Ground-state energy of soft matter in 4 dimensions with the flat-topped repulsion exp(−(r/1.4)⁸)

Identical classical particles lie in 4 dimensions at mean density 1, with the pair energy v(r) = exp(−(r/1.4)⁸). They may coincide. Bound e₀, the infimum of the energy per particle e over all periodic configurations, with any cell and any number of particles in it.

Bounds are rounded outwards (lower ones down, upper ones up). Unless stated otherwise, gaps come from the printed bounds, and shares of the gap are rounded so that they add up.

Poisson summation gives, for any smooth and rapidly falling radial h,
e = [ĥ(0) − h(0)]/2 + ½ Σ n (v − h)(r) + ½ Σ m ĥ(k),
where n is the mean number of partners at distance r, m ≥ 0 is the Bragg intensity at |k| > 0 (1 for each reciprocal vector of a lattice), and transforms use exp(−2πik·x). The first term is Cohn and Kumar's bound if h ≤ v and ĥ ≥ 0. Numerically v̂(0) = 16.80, and v̂ dips to −0.71 at k = 0.73, so h = v isn't allowed. The D₄ crystal has its first Bragg shell at 1.189, and putting that at the dip would take (1.189/0.73)⁴ = 7.0 particles per site.

The best trial crystal from a wider scan, and four of its rivals, with each pair on a site costing v(0) = 1. Both v and e use the unrounded r, and e covers all shells, with the tail bounded.
crystal | per site | first three r (n) on other sites | v(r) | e, at most
D₄ | 5 | 1.778 (120), 2.515 (120), 3.08 (480) | 0.00114, <10⁻¹², <10⁻¹² | 2.069
D₄ | 4 | 1.682 (96), 2.378 (96), 2.913 (384) | 0.0131, <10⁻¹², <10⁻¹² | 2.128
A₄ | 5 | 1.729 (100), 2.446 (150), 2.995 (300) | 0.00442, <10⁻¹², <10⁻¹² | 2.222
D₄ | 6 | 1.861 (144), 2.632 (144), 3.224 (576) | 5.79×10⁻⁵, <10⁻¹², <10⁻¹² | 2.505
A₄ | 6 | 1.81 (120), 2.56 (180), 3.135 (360) | 0.000407, <10⁻¹², <10⁻¹² | 2.525
Thick alternating slabs of two crystals do better: D₄ with 5 per site (volume 0.92 per particle, e ≤ 2.194) and D₄ with 4 per site (volume 1.1 per particle, e ≤ 1.753). The lever rule gives them 5/9 and 4/9 of the particles, so e₀ ≤ 1.998.

A certificate of degree 3. With x = 0.5πr² and y = πk²/0.5, the transform takes x, x², x³ times e⁻ˣ to 2 − y, 6 − 6y + y², 24 − 36y + 12y² − y³ times 0.5^(−2) e⁻ʸ. So
h = (0.998 + 0.0984x + 0.161x² − 0.044x³) e⁻ˣ has
ĥ = 0.5^(−2) (1.1048 + 0.5196y − 0.367y² + 0.044y³) e⁻ʸ.
Interval arithmetic proves h ≤ v and ĥ ≥ 0. It's nearly tight at r = 0 (v = 1.000, h = 0.9980), r = 1.74 (v = 0.003368, h = 0.003223) and k = 0.86 (ĥ = 0.00037). With ĥ(0) = 4.4192 it gives e₀ ≥ 1.71.

Higher degrees, verified in the same way, with the best of five widths. Gaps are relative to the upper bound. The shells (uncertified) are the first with a weight over 0.001 in the relaxed optimum, the cheapest n, m ≥ 0 that obey Poisson's formula to that degree. No configuration need have them.
degree | x/πr² | r (n) | k (m) | lower bound | gap | seconds (for that width)
3 | 0.5 | 0 (3.07), 1.744 (124) | 0.864 (30.4) | 1.726 | 14% | 0.03
7 | 0.5 | 0 (3.3), 1.738 (116), 2.792 (438) | 0.838 (26.9), 1.347 (101) | 1.857 | 7.1% | 0.07
15 | 0.5 | 0 (3.33), 1.736 (114), 2.73 (334) | 0.835 (26.4), 1.312 (77.1) | 1.875 | 6.2% | 0.09
27 | 0.5 | 0 (3.33), 1.736 (114), 2.726 (328) | 0.835 (26.4), 1.311 (75.8) | 1.875 | 6.2% | 0.1
41 | 1 | 0 (3.33), 1.736 (114), 2.727 (328) | 0.835 (26.4), 1.311 (75.7) | 1.875 | 6.2% | 0.3
So 1.875 ≤ e₀ ≤ 1.998.

The gap, from unrounded values, shell by shell in the best trial state (within a slab, m is multiplied by its density):
crystal, per site | shell | n or m | share of gap
D₄, 5 | r = 0 | 4 | under 0.1%
D₄, 5 | r = 1.742 | 120 | 0.6%
D₄, 5 | k = 0.812 | 26.1 | 7.0%
D₄, 5 | k = 1.148 | 26.1 | 20.0%
D₄, 4 | r = 0 | 3 | under 0.1%
D₄, 4 | r = 1.722 | 96 | 2.8%
D₄, 4 | k = 0.821 | 21.8 | 1.6%
D₄, 4 | k = 1.161 | 21.8 | 10.9%
The density difference between the slabs, which is intensity near k = 0, supplies 15.4%. Farther shells supply 41.7%.

The last h also proves e₀ ≥ 2.375ρ − 0.5 at every density ρ. If no two particles are closer than r₀, h ≤ v is only needed beyond it, and degree 41 gives e ≥ 1.897 for r₀ = 0.1, e ≥ 1.966 for r₀ = 0.2 and e ≥ 2.099 for r₀ = 0.3. So no configuration that keeps all particles 0.3 apart can reach e₀.